A two-dimensional donor in a disc with a harmonic potential: hypervirial bounds

In effective atomic units, H = −½∇² − 2/r + 0.00125r² acts in the 2D continuum region r < 5, with ψ = 0 at r = 5. States go as e^(imφ). Use moments of the density to locate E, the second level with m = −3, and its force on the wall at r = R = 5, meaning −∂E/∂R at fixed potential. Levels are counted within that sector.

Bounds, including intermediate ones, are rounded outwards (lower ones down, upper ones up). Gaps come from the printed numbers.

With r = 5x and e = 50E, u = √r × (radial function) obeys −u″ + Qu = eu, where Q = (35/4)/x² − 20/x + (25/16)x². Let ∫u² dx = 1 and w = u′(1)². For g(0) = 0, the commutator with g∂ + ∂g gives ⟨Dg⟩ = g(1)w, where Dg = ½g‴ + 2(e − Q)g′ − Q′g. So
  g = x: w = 2e + 20⟨1/x⟩ − (25/4)⟨x²⟩
  g = x²: w = 4e⟨x⟩ − (35/2)⟨1/x⟩ + 60 − (75/8)⟨x³⟩
  g = x³: w = 6e⟨x²⟩ − 32 + 100⟨x⟩ − (25/2)⟨x⁴⟩
  g = x⁴: w = 8e⟨x³⟩ − (81/2)⟨x⟩ + 140⟨x²⟩ − (125/8)⟨x⁵⟩
  g = x⁵: w = 10e⟨x⁴⟩ − 40⟨x²⟩ + 180⟨x³⟩ − (75/4)⟨x⁶⟩
  g = x⁶: w = 12e⟨x⁵⟩ − (55/2)⟨x³⟩ + 220⟨x⁴⟩ − (175/8)⟨x⁷⟩
  g = x⁷: w = 14e⟨x⁶⟩ + 260⟨x⁵⟩ − 25⟨x⁸⟩
  g = x⁸: w = 16e⟨x⁷⟩ + (91/2)⟨x⁵⟩ + 300⟨x⁶⟩ − (225/8)⟨x⁹⟩
If Dg > 0 inside and g(1) ≤ 0, the two sides have opposite signs, so no level has that e. Dg is linear in e, so checking two energies excludes all between. The windows below are placed knowing the levels, from local-energy bounds.

g = 2x − 37x² + 309x³ − 1331x⁴ + 2999x⁵ − 3572x⁶ + 2134x⁷ − 504x⁸ has g(1) = 0 and
  x·Dg = e(4x − 148x² + 1854x³ − 10648x⁴ + 29990x⁵ − 42864x⁶ + 29876x⁷ − 8064x⁸) + 1375/2 − 12108x + (169611/2)x² − (612625/2)x³ + (5107175/8)x⁴ − (1579405/2)x⁵ + (4421639/8)x⁶ − (829725/4)x⁷ + (156275/2)x⁸ − 53350x⁹ + 14175x¹⁰.
At e = 21 that is 1375/2 − 12024x + (163395/2)x² − (534757/2)x³ + (3318311/8)x⁴ − (319825/2)x⁵ − (2779513/8)x⁶ + (1679859/4)x⁷ − (182413/2)x⁸ − 53350x⁹ + 14175x¹⁰, which stays above 1.1 on 0 < x < 1, coming closest near x = 0.75.
At e = 30 that is 1375/2 − 11988x + (160731/2)x² − (501385/2)x³ + (2551655/8)x⁴ + (219995/2)x⁵ − (5865721/8)x⁶ + (2755395/4)x⁷ − (327565/2)x⁸ − 53350x⁹ + 14175x¹⁰, which stays above 2.4 on 0 < x < 1, coming closest near x = 0.81.
This excludes 21 ≤ e ≤ 30.

g = 4x − 63x² + 425x³ − 1429x⁴ + 2147x⁵ − 4562x⁷ + 6345x⁸ − 3673x⁹ + 806x¹⁰ has g(1) = 0 and
  x·Dg = e(8x − 252x² + 2550x³ − 11432x⁴ + 21470x⁵ − 63868x⁷ + 101520x⁸ − 66114x⁹ + 16120x¹⁰) + 2365/2 − 17380x + (200749/2)x² − 285965x³ + (3096405/8)x⁴ − (10625/2)x⁵ − (7000755/8)x⁶ + (5807471/4)x⁷ − 1085605x⁸ + 420330x⁹ − (1427625/8)x¹⁰ + (459125/4)x¹¹ − (110825/4)x¹².
At e = 35 that is 2365/2 − 17100x + (183109/2)x² − 196715x³ − (104555/8)x⁴ + (1492275/2)x⁵ − (7000755/8)x⁶ − (3134049/4)x⁷ + 2467595x⁸ − 1893660x⁹ + (3085975/8)x¹⁰ + (459125/4)x¹¹ − (110825/4)x¹², which stays above 2.6 on 0 < x < 1, coming closest near x = 0.24.
At e = 42 that is 2365/2 − 17044x + (179581/2)x² − 178865x³ − (744747/8)x⁴ + (1792855/2)x⁵ − (7000755/8)x⁶ − (4922353/4)x⁷ + 3178235x⁸ − 2356458x⁹ + (3988695/8)x¹⁰ + (459125/4)x¹¹ − (110825/4)x¹², which stays above 1.2 on 0 < x < 1, coming closest near x = 0.42.
This excludes 35 ≤ e ≤ 42.

Local-energy bounds show that the second level is the only one between e = 42 and 91, with the next Δ ≈ 69.0 higher. For each degree of g, linear programs extend chains of excluded windows inwards from those two values until the steps become small, each aimed part of the way to the known level and checked exactly. On what is left, any g with g(1) = 1 puts w between the extremes of Dg.
degree | new windows | e ≥ | e ≤ | gap/Δ | w ≥ | w ≤ | seconds
4 | 0 | 42 | 91 | 0.71 | – | – | 0.05
6 | 0 | 42 | 91 | 0.71 | – | – | 0.07
8 | 0 | 42 | 91 | 0.71 | – | – | 0.1
10 | 4 | 49 | 91 | 0.61 | – | – | 0.2
12 | 16 | 54.5 | 59.1 | 0.067 | 147.6 | 156.9 | 0.7
14 | 11 | 55.79 | 56.31 | 0.0075 | 150.1 | 151.3 | 0.7
16 | 11 | 56.008 | 56.053 | 6.5e-4 | 150.624 | 150.716 | 0.8
The best of these give 1.12016 ≤ E ≤ 1.12106, and the force w/(2R³) = w/250 lies between 0.60249 and 0.60287.

The eigenfunction has e ≈ 56.0, ⟨1/x⟩ ≈ 2.049, ⟨x⟩ ≈ 0.5761 and ⟨x²⟩ ≈ 0.3799 (uncertified), so the first relation reads w ≈ 112.0 + 41.0 − 2.4 ≈ 151.